Testing whether energies add for a cosh-type well on the line

(a) A particle on the line has H = −d²/dx² + V with V = 2 cosh⁴x + 6 sech²x − sech⁴x (ħ²/2m = 1). E₀ is its lowest energy. The ground state has no node, so work among even states. Put y = sech²x ∈ (0, 1], so that y′ = −2y tanh x, tanh²x = 1 − y and V = 2/y² + 6y − y². Let e₁ and e₂ be the corresponding energies with V replaced by V₁ = −y² and by V₂ = 2/y² + 6y. Prove or refute the claim E₀ ≥ e₁ + e₂.
(b) As in (a), with V = 2 cosh⁴x + 16 sech²x − sech⁴x (which becomes 2/y² + 16y − y²) and V₂ = 2/y² + 16y.

Bounds are rounded outwards (lower ones down, upper ones up). Percentages and bounds on e₁ + e₂ come from the rounded numbers as printed.

(a) Adding the two Hamiltonians counts the kinetic energy twice, so the claim is not automatic. For real W(x), integrating ‖ψ′ + Wψ‖² by parts gives H = A†A + U, with A = d/dx + W and U = V + W′ − W². As A†A ≥ 0, H ≥ inf U, and a number lies under U if the difference can be written with no negative term.

For V₁. With W = a tanh x, U = −a² + (a² + a)y − y², and inf U is largest near a = 0.618. For W = (3/5) tanh x,
  W′ = 3y/5 and W² = 9/25 − 9y/25
  U = −9/25 + 24y/25 − y²
  U + 2/5 = 1/25 + 24y/25 − y² = (1 − y)(1/25 + y) ≥ 0
so e₁ ≥ −2/5 = −0.4.

For V₂. With W = (a/y + b + ky) tanh x, U = (2 − a²)/y² + (a² − 2ab + 2a)/y + 2ab − 2ak − b² − a + (2ak + b² − 2bk + b − 2k + 6)y + (2bk − k² + 3k)y² + k²y³, and inf U is largest near a = 1.41, b = 1.16 and k = −0.885. For W = (11/(8y) + 19/16 − 7y/8) tanh x,
  W′ = 11/(4y) − 11/8 + 47y/16 − 21y²/8 and W² = 121/(64y²) + 11/(8y) − 1091/256 − 277y/256 + 91y²/32 − 49y³/64
  U = 7/(64y²) + 11/(8y) + 739/256 + 2565y/256 − 175y²/32 + 49y³/64
  y²(U − 29/3) = 7/64 + 11y/8 − 5207y²/768 + 2565y³/256 − 175y⁴/32 + 49y⁵/64 = (y − 2/3)²[y(1 − y)(707/192 − 49y/64) + 17y/256 + 61/768] + (25/216)(y − 4/5)² ≥ 0
so e₂ ≥ 29/3 > 9.666.

For V. The state ψ = (sech x)^a has ⟨yⁿ⁺¹⟩/⟨yⁿ⟩ = 2(a + n)/(2a + 2n + 1), and kinetic energy a²/(2a + 1). So ⟨H⟩ = a²/(2a + 1) + (2a − 1)(2a − 3)/(2(a − 1)(a − 2)) + 12a/(2a + 1) − 4a(a + 1)/((2a + 1)(2a + 3)), which has a minimum near a = 3.65, and a = 4 gives E₀ ≤ 16/9 + 35/12 + 16/3 − 80/99 = 1217/132 < 9.220.

So E₀ ≤ 9.220 < 9.266 ≤ e₁ + e₂, and the claim is false. Numerically (uncertified) e₁ ≈ −0.2540, e₂ ≈ 9.7135 and E₀ ≈ 8.9630, so the sum is off by 25% of the zero-point energy (1.96).

(b) For V₁. With W = a tanh x, U = −a² + (a² + a)y − y², and inf U is largest near a = 0.618. For W = (3/5) tanh x,
  W′ = 3y/5 and W² = 9/25 − 9y/25
  U = −9/25 + 24y/25 − y²
  U + 2/5 = 1/25 + 24y/25 − y² = (1 − y)(1/25 + y) ≥ 0
so e₁ ≥ −2/5 = −0.4.

For V₂. With W = (a/y + b + ky) tanh x, U = (2 − a²)/y² + (a² − 2ab + 2a)/y + 2ab − 2ak − b² − a + (2ak + b² − 2bk + b − 2k + 16)y + (2bk − k² + 3k)y² + k²y³, and inf U is largest near a = 1.41, b = 1.07 and k = −2.54. For W = (11/(8y) + 19/16 − 21y/8) tanh x,
  W′ = 11/(4y) − 11/8 + 103y/16 − 63y²/8 and W² = 121/(64y²) + 11/(8y) − 2323/256 − 109y/256 + 105y²/8 − 441y³/64
  U = 7/(64y²) + 11/(8y) + 1971/256 + 5853y/256 − 21y² + 441y³/64
  y²(U − 215/12) = 7/64 + 11y/8 − 7847y²/768 + 5853y³/256 − 21y⁴ + 441y⁵/64 = (y − 1/2)²[(441/64)y(y − 43/42)² + (133/640 − 49y/256)] + (2/15)(y − 21/32)² ≥ 0
so e₂ ≥ 215/12 > 17.916.

For V. Take ψ = (1 − 3y/4)φ with φ = sech⁵x, so that ψ′/φ = (21y/4 − 5) tanh x. Averaging over the normalized φ², ⟨yⁿ⁺¹⟩/⟨yⁿ⟩ = 2(n + 5)/(2n + 11), so ⟨1/y²⟩ = 21/16, ⟨1/y⟩ = 9/8, ⟨y⟩ = 10/11, ⟨y²⟩ = 120/143, ⟨y³⟩ = 112/143 and ⟨y⁴⟩ = 1792/2431. Then
  norm = ⟨1 − 3y/2 + 9y²/16⟩ = 1 − 15/11 + 135/286 = 31/286
  kinetic = ⟨25 − 155y/2 + 1281y²/16 − 441y³/16⟩ = 25 − 775/11 + 19215/286 − 3087/143 = 41/286
  potential = ⟨2/y² − 3/y + 9/8 + 16y − 25y² + 21y³/2 − 9y⁴/16⟩ = 21/8 − 27/8 + 9/8 + 160/11 − 3000/143 + 1176/143 − 1008/2431 = 3095/1768
and E₀ ≤ (41/286 + 3095/1768)/(31/286) = 36833/2108 < 17.473.

So E₀ ≤ 17.473 < 17.516 ≤ e₁ + e₂, and the claim is false. Numerically (uncertified) e₁ ≈ −0.2540, e₂ ≈ 17.9681 and E₀ ≈ 17.2919, so the sum is off by 16% of the zero-point energy (2.58).